A donor in a flat parabolic dot and a perpendicular magnetic field

The confinement has ω_x = 0.1 and ω_y = 0.5, and B = 1 lies along z. In effective atomic units and without spin, H = ½(p + A)² + 0.005x² + 0.125y² − 1/r, with A = (−(5/6)y, (1/6)x). Enclose E, the lowest level with odd parity under (x, y) → (−x, −y), in the 2D continuum.

Bounds, including intermediate ones, are rounded outwards (lower ones down, upper ones up), and each ε up to which W ≥ 0 is proved is rounded down. Gaps and percentages come from the printed numbers.

Expanded, H = H₀ − 1/r with H₀ = ½p² + (17/900)x² + (17/36)y² + (1/6)x p_y − (5/6)y p_x. Its normal modes have Ω⁴ − 1.26Ω² + 0.0025 = 0, or Ω = 0.044579 and 1.1216, with one quantum of 0.044579 for the odd parity. So its spectrum in the sector starts at E₀ ≈ 0.6277.

By the diamagnetic inequality, 0.495(p + A)² − 1/r ≥ −2/0.99. The rest of H is at least 0.0402, so E ≥ −1.9801. Giving 0.125p² to the attraction puts its level n = 3/2 at −(2/9)/0.25. Then H₀ − 0.125p² has Ω⁴ − (913/900)Ω² + 7.716e-6 = 0, or Ω = 0.0027579 and 1.0072, with one quantum of 0.0027579 for the odd parity, so it's at least 0.5077. Together, E ≥ −0.3812. From above, the trial function r e^(−λr) with n, m = 3/2, −1 has ⟨H⟩ = 0.5λ² − (2/3)λ − 0.5 + (221/180)/λ², and λ = 1.5 gives E ≤ 0.1707.

To prove E ≥ ε, show that H − ε has no negative eigenvalue. For a share t of the kinetic energy, write H − ε = [t(p² + λ²)/2 − 1/r] + W. The bracket is diagonal in the Sturmians, which are Coulomb functions with the common exponent λ and ⟨1/r⟩ = 1. Its entries are tλn − 1, with n = radial nodes + |m| + ½, so only the first few are negative. If W ≥ 0, then W ≥ WP(PWP)⁻¹PW for any projector P (Aronszajn), and with P on a few Sturmians that leaves a finite matrix.

Now P takes all Sturmians with n ≤ N. The upper bound is Rayleigh–Ritz's in the same shells, with its own λ, and both are checked in interval arithmetic.
N | functions | λ | t | lower | upper | gap/binding | seconds, given λ
3/2 | 2 | 2.2 | 0.25 | −0.098 | 0.10 | 0.29 | 0.01
5/2 | 4 | 2.2 | 0.242 | −0.075 | 0.011 | 0.12 | 0.03
7/2 | 8 | 2.2 | 0.2397 | −0.0671 | −0.035 | 0.047 | 0.04
11/2 | 18 | 2.2 | 0.2384 | −0.0636 | −0.0586 | 0.0073 | 0.03
15/2 | 32 | 2.2 | 0.238 | −0.06255 | −0.06146 | 0.0016 | 0.02
21/2 | 60 | 2.2 | 0.2379 | −0.061931 | −0.061815 | 1.7e-4 | 0.05
29/2 | 112 | 3 | 0.1389 | −0.0618332 | −0.06183068 | 3.7e-6 | 0.09
41/2 | 220 | 4 | 0.081 | −0.0618308946 | −0.0618308904 | 6.1e-9 | 0.08
With E₀ ≈ 0.62767389826, the binding energy obeys 0.6895047886 ≤ E₀ − E ≤ 0.6895047929, and relative gaps use its lower end. The earlier lower bounds fall short of the best upper one by 278% (diamagnetic inequality) and 46% (shared kinetic energy).

Keeping only the lowest angular momenta, at N = 21/2 and the same λ, with t searched afresh:
max abs(m) | its weight in ψ at N = 41/2 (uncertified) | lower | upper
1 | 0.9856 | −0.0679 | −0.032
3 | 0.0134 | −0.0630 | −0.0581
5 | 8.4e-4 | −0.06219 | −0.06136
7 | 6.8e-5 | −0.06198 | −0.061767

At N = 21/2 and λ = 2.2, a small t leaves more Sturmians with tλn < 1, and a large t makes W ≥ 0 fail sooner:
t | 1/(tλ) | W ≥ 0 is proved up to ε = | lower
0.02 | 22.7 | 0.5703 | none found
0.06 | 7.58 | 0.4554 | −0.0638
0.1 | 4.55 | 0.3400 | −0.06242
0.2379 | 1.91 | −0.0617 | −0.061931
0.24 | 1.89 | −0.06786 | −0.06787

The best Ritz function's moments (uncertified), with the first trial's in brackets, are ⟨1/r⟩ ≈ 0.833 (1.00), ⟨x²⟩ ≈ 1.69 (1.11), ⟨y²⟩ ≈ 0.887 (1.11) and ⟨L_z⟩ ≈ −0.790 (−1.00).

Other levels, bounded the same way:
sector | level | lower | upper | level − E ≥ | ≤
even m | 1 | −1.93333 | −1.93331 | −1.87150 | −1.87147

Varying B:
B | E₀ | binding at least | at most
0.35 | 0.4289 | 0.50509 | 0.50510
0.7 | 0.5188 | 0.60423 | 0.60424
1 | 0.6277 | 0.68950 | 0.68951
1.4 | 0.7951 | 0.79559 | 0.79561